A Delsarte–Yudin test of the axes through the tensor product of simplices with 3, 3 and 3 vertices as a ground state of −ln r on ℝP⁷

N = 27 undirected axes in ℝ⁸ act as classical particles. Two at an angle θ have the distance r = sin θ. The energy E sums −ln r over all 351 pairs, and E₀ is its minimum. The candidate is the axes through the tensor products of unit vectors to the vertices of regular simplices of 3, 3 and 3 points.

Bounds are rounded outwards (lower ones down, upper ones up). Unlike other decimals, differences from a bound (also as percentages) use its printed value.

Inner products multiply. Changing a factor contributes −1/2, −1/2 and −1/2 respectively, in 2, 2 and 2 ways. For axes these inner products are squared.

With t = cos²θ, a pair has f(t) = −½ ln(1 − t). The zonal polynomials of ℝP⁷ are P₁ = (8t − 1)/7, P₂ = (40t² − 20t + 1)/21, P₃ = (896t³ − 840t² + 180t − 5)/231, P₄ = (3840t⁴ − 5376t³ + 2240t² − 280t + 5)/429, P₅ = (22528t⁵ − 42240t⁴ + 26880t³ − 6720t² + 560t − 7)/1001, … Decimals are calculated from unrounded values, and then rounded.
t | partners n | f | P₁ | P₂ | P₃ | P₄ | P₅
1/64 | 8 | 0.00787418 | −1/8 | 17/512 | −233/22528 | 2287/851968 | 0.00020921
1/16 | 12 | 0.0322693 | −1/14 | −1/224 | 17/1232 | −427/36608 | 3937/512512
1/4 | 6 | 0.143841 | 1/7 | −1/14 | 1/154 | 2/143 | −10/1001
So E/N = ½ Σ n f = 0.65664. The candidate's structure factors S_k = 1 + Σ n P_k are S₁ = 0, S₂ = 351/448, S₃ = 3159/2816, S₄ = 0.96542, S₅ = 1.0339, so it's a 1-design. Any configuration's S_k are sums of squares, and for h = Σ c_k P_k,
2E/N = 27c₀ − h(1) + Σ n (f − h) + Σ_(k≥1) c_k S_k.
A bound needs h ≤ f and c₁, c₂, … ≥ 0.

Interpolating f at its own 1/64, 1/64, 1/16, 1/16, 1/4, 1/4 gives Newton coefficients 0.00787418, 0.507937, 0.266494, 0.187963, 0.178293, 0.183716, and h = 0.0761259 + 0.616261 P₁ + 0.306694 P₂ + 0.14874 P₃ + 0.0500641 P₄ + 0.00816316 P₅. It proves E₀/N ≥ 0.4246, and misses the candidate by (c₂S₂ + c₃S₃ + c₄S₄ + c₅S₅)/2 ≈ 0.232.

With S₁ = 0 the 26 partners have the mean t = 19/208, so Jensen's inequality suggests a tangent nearby. At t = 1/10, f = 0.0526803 and f′ = 0.555556, so the tangent is h = 0.0665691 + 0.486111 P₁. The slack f − h = (t − 1/10)² f⁽²⁾(ξ)/2 is nonnegative, like every derivative of f. Hence E₀/N ≥ (27c₀ − h(1))/2 ≈ (27 × 0.0665691 − 0.55268)/2, and
0.6223 ≤ E₀/N ≤ 0.6567.

These bounds differ by 0.0344, which is 10% of the 0.338 saved over random positions. Of the slack, 24.1% comes from t = 1/64, 7.4% from t = 1/16 and 68.5% from t = 1/4. The candidate is not a ground state: numerical descent reaches a verified E/N ≤ 0.6277, which is below the candidate's E/N by 0.0289, or 84% of the gap. So 0.6223 ≤ E₀/N ≤ 0.6277.